The saturation field of the spin-(½, 1) Heisenberg ladder with unequal diagonals

Each cell n ∈ ℤ has spins aₙ and bₙ of lengths ½ and 1 (ħ = 1), and

H = H₀ − h Sᶻ_total, with H₀ = Σₙ [aₙ·aₙ₊₁ + bₙ·bₙ₊₁ + 0.25 aₙ·bₙ + 0.5 aₙ·bₙ₊₁ + 2 bₙ·aₙ₊₁].

Bracket h_sat, the least h at which the polarized state is a ground state.

Upper bounds are rounded up.

The polarized state has ⟨H₀⟩ = 1/4 + 1 + 0.25 × 1/2 + 0.5 × 1/2 + 2 × 1/2 = 2.625 per cell. A magnon (one spin lowered by a step) of momentum k costs an eigenvalue of h + T, where the Hermitian matrix T has

T_aa = −3.75 + cos k, T_bb = −3.375 + 2 cos k, T_ab = √2 (0.125 + 0.25 e^(ik) + e^(−ik)).

With u = cos k, det(h + T) = h² + 3uh − 7.125h − 11.5u + 11.5. This is h(h − 4.125) at k = 0 and h² − 10.125h + 23 at k = π. Over all k, the largest root in h occurs at k = π. Below it a magnon lowers the energy, so h_sat ≥ h₁ = (81 + √673)/16 ≈ 6.68389.

For each spin let ν = s − Sᶻ and β = S⁺/√(2s). Then, summing the quadratic form over sites, H = const + β†(h + T)β + V, with

V = Σₙ [ν(aₙ)ν(aₙ₊₁) + ν(bₙ)ν(bₙ₊₁) + 0.25 ν(aₙ)ν(bₙ) + 0.5 ν(aₙ)ν(bₙ₊₁) + 2 ν(bₙ)ν(aₙ₊₁) + (h − 3.375) ν(bₙ)(ν(bₙ) − 1)/2].

Every part is nonnegative at h₁, so h_sat = h₁ exactly.

For comparison, H is the sum of the translates of

K = a₁·a₂ + b₁·b₂ + (1/8) (a₁·b₁ + a₂·b₂) + (1/2) a₁·b₂ + 2 b₁·a₂ − h[(1/2) (aᶻ₁ + aᶻ₂ + bᶻ₁ + bᶻ₂)],

whose polarized state lies below all its states with 1, 2, 3 and 4 magnons beyond h ≈ 7.9433, 5.914, 4.456 and 2.957 respectively (no larger number needs more than the highest of these), so h_sat ≤ 7.944. Adding to K the best terms that cancel between translates gives 6.68390.

With coupling g on bₙ·aₙ₊₁, the cluster b₁…a₄ confirms each h₁ as h_sat to 0.00001:

g | h₁ | reached at
−2 | (33 + 7√17)/16 ≈ 3.8664 | k = π
0.5 | (63 + √193)/16 ≈ 4.8058 | k = π
1 | (69 + √281)/16 ≈ 5.3602 | k = π
3 | (93 + √1353)/16 ≈ 8.1114 | k = π
4 | (105 + √2321)/16 ≈ 9.5735 | k = π
6 | (129 + 3√569)/16 ≈ 12.5351 | k = π